Closed-walk bounds for the Kitaev model on a partly bond-decorated square-octagon lattice, K = (3, 2)

Spins 1/2, with their three Pauli matrices Γ, sit on the infinite square-octagon lattice with an extra site on each bond of one kind. Its 2D cell has eight sites (A1 to A4, B1 to B4), and A4(0,−1) is A4 shifted by (0,−1) cells. Each cell's ten bonds form two symmetry classes:
class 1, K₁ = 3: A1–B1, A1–B2, A2–B2, A2–B3, A3–B1, A3–B4, A4–B3, A4–B4 (making octagons)
class 2, K₂ = 2: A1–A4(0,−1), A2–A3(1,0) (original bonds, making dimers)
A site uses a different Γ for each of its bonds in H = Σ K ΓᵢΓⱼ. Bound the ground-state energy per site, e, without assuming a flux sector.

Bounds are rounded outwards (lower ones down, upper ones up). Gaps come from the printed bounds.

Kitaev's mapping turns H into free Majorana fermions with conserved bond signs uᵢⱼ = −uⱼᵢ = ±1. For the best signs, e = −⟨|ε|⟩/2, averaged over the eigenvalues ε of Mᵢⱼ = iKuᵢⱼ. Row sums show |ε| ≤ 8. The moments μₙ = ⟨εⁿ⟩ count closed walks, and odd loops cancel against their reverses. Let w₁, w₂ be the mean product of iu around these loops, from −1 (π flux) to 1:
w₁: A1–B1–A3–B4–A4–B3–A2–B2, one octagon a cell
w₂: A1–B2–A2–A3(1,0)–B1(1,0)–A1(1,0)–A4(1,−1)–B4(1,−1)–A3(1,−1)–A2(0,−1)–B3(0,−1)–A4(0,−1), one dodecagon a cell
With ΣK² = 22 at A1 and 18 at B1,
  μ₂ = 20
  μ₄ = 638
  μ₆ = 23252
  μ₈ = 904646 + 13122w₁
  μ₁₀ = 36598940 + 1443420w₁
  μ₁₂ = 1519827836 + 107311716w₁ + 314928w₂

Cauchy–Schwarz gives e ≥ −√μ₂/2 ≥ −2.2361. An even polynomial that touches t = |ε| from above at 3 and 6 uses more:
  32076 + 6075t² − 108t⁴ + t⁶ − 26244t = (t − 3)²(t − 6)²(99 + 18t + t²) ≥ 0.
Averaging gives 26244⟨|ε|⟩ ≤ 107924 for any flux. So e ≥ −26981/13122 > −2.0562.

For a trial sector, take u = 1 along each bond as listed, but −1 on A1–B1, repeated in every cell. Then w₁ = −1 and w₂ = −1, and this sector has μ₄ = 638 and μ₆ = 23252. Hölder's inequality gives e ≤ −√(μ₂³/μ₄)/2 ≤ −1.7705, and polynomials under |ε| of degree 8, 12, 16, 20 and 60 give −1.9389, −2.0024, −2.0155, −2.0255 and −2.0285. An uncertified band sum is −2.0285.

Any even polynomial above |ε| on [0, 8] bounds e from below once every loop is given its worst flux. A linear program picks one of each degree, and Sturm's theorem checks it. The last two columns describe the uncertified optimum, and like the gap they use the loop relations.
degree | loop types | e ≥ | with loop relations | relative gap to −2.0285 | touches at t | w₁, w₂
2 | 0 | −2.2361 | −2.2361 | 10% | 4.5 | –
4 | 0 | −2.1388 | −2.1388 | 5.4% | 3.8, 8.0 | –
6 | 0 | −2.0519 | −2.0519 | 1.2% | 2.5, 6.1 | –
8 | 1 | −2.0440 | −2.0440 | 0.76% | 2.4, 6.0, 8.0 | −1
10 | 1 | −2.0337 | −2.0337 | 0.26% | 2.1, 4.9, 6.4 | −1
12 | 2 | −2.0326 | −2.0326 | 0.20% | 2.1, 4.7, 6.4, 8.0 | −1, −1
14 | 2 | −2.0299 | −2.0299 | 0.069% | 1.9, 3.7, 5.6, 6.5 | −1, 0.52
16 | 3 | −2.0298 | −2.0296 | 0.054% | 1.9, 3.6, 5.5, 6.5, 8.0 | −1, 1
18 | 4 | −2.0289 | −2.0289 | 0.020% | 1.8, 3.1, 4.8, 5.9, 6.6 | −1, 1
20 | 6 | −2.0289 | −2.0288 | 0.015% | 1.7, 3.0, 4.7, 5.9, 6.6, 8.0 | −1, 1
The 24 loop relations at degree 20 are the linear inequalities that follow when two loops' signs fix that of a third.

The best lower bound is the table's entry for degree 20 with loop relations, from a separate polynomial that isn't printed. So −2.0288 ≤ e ≤ −2.0285. At degree 20 with the loop relations, w₁ ≥ −0.98 would force e ≥ −2.0283, so over 99% of those octagons have π flux.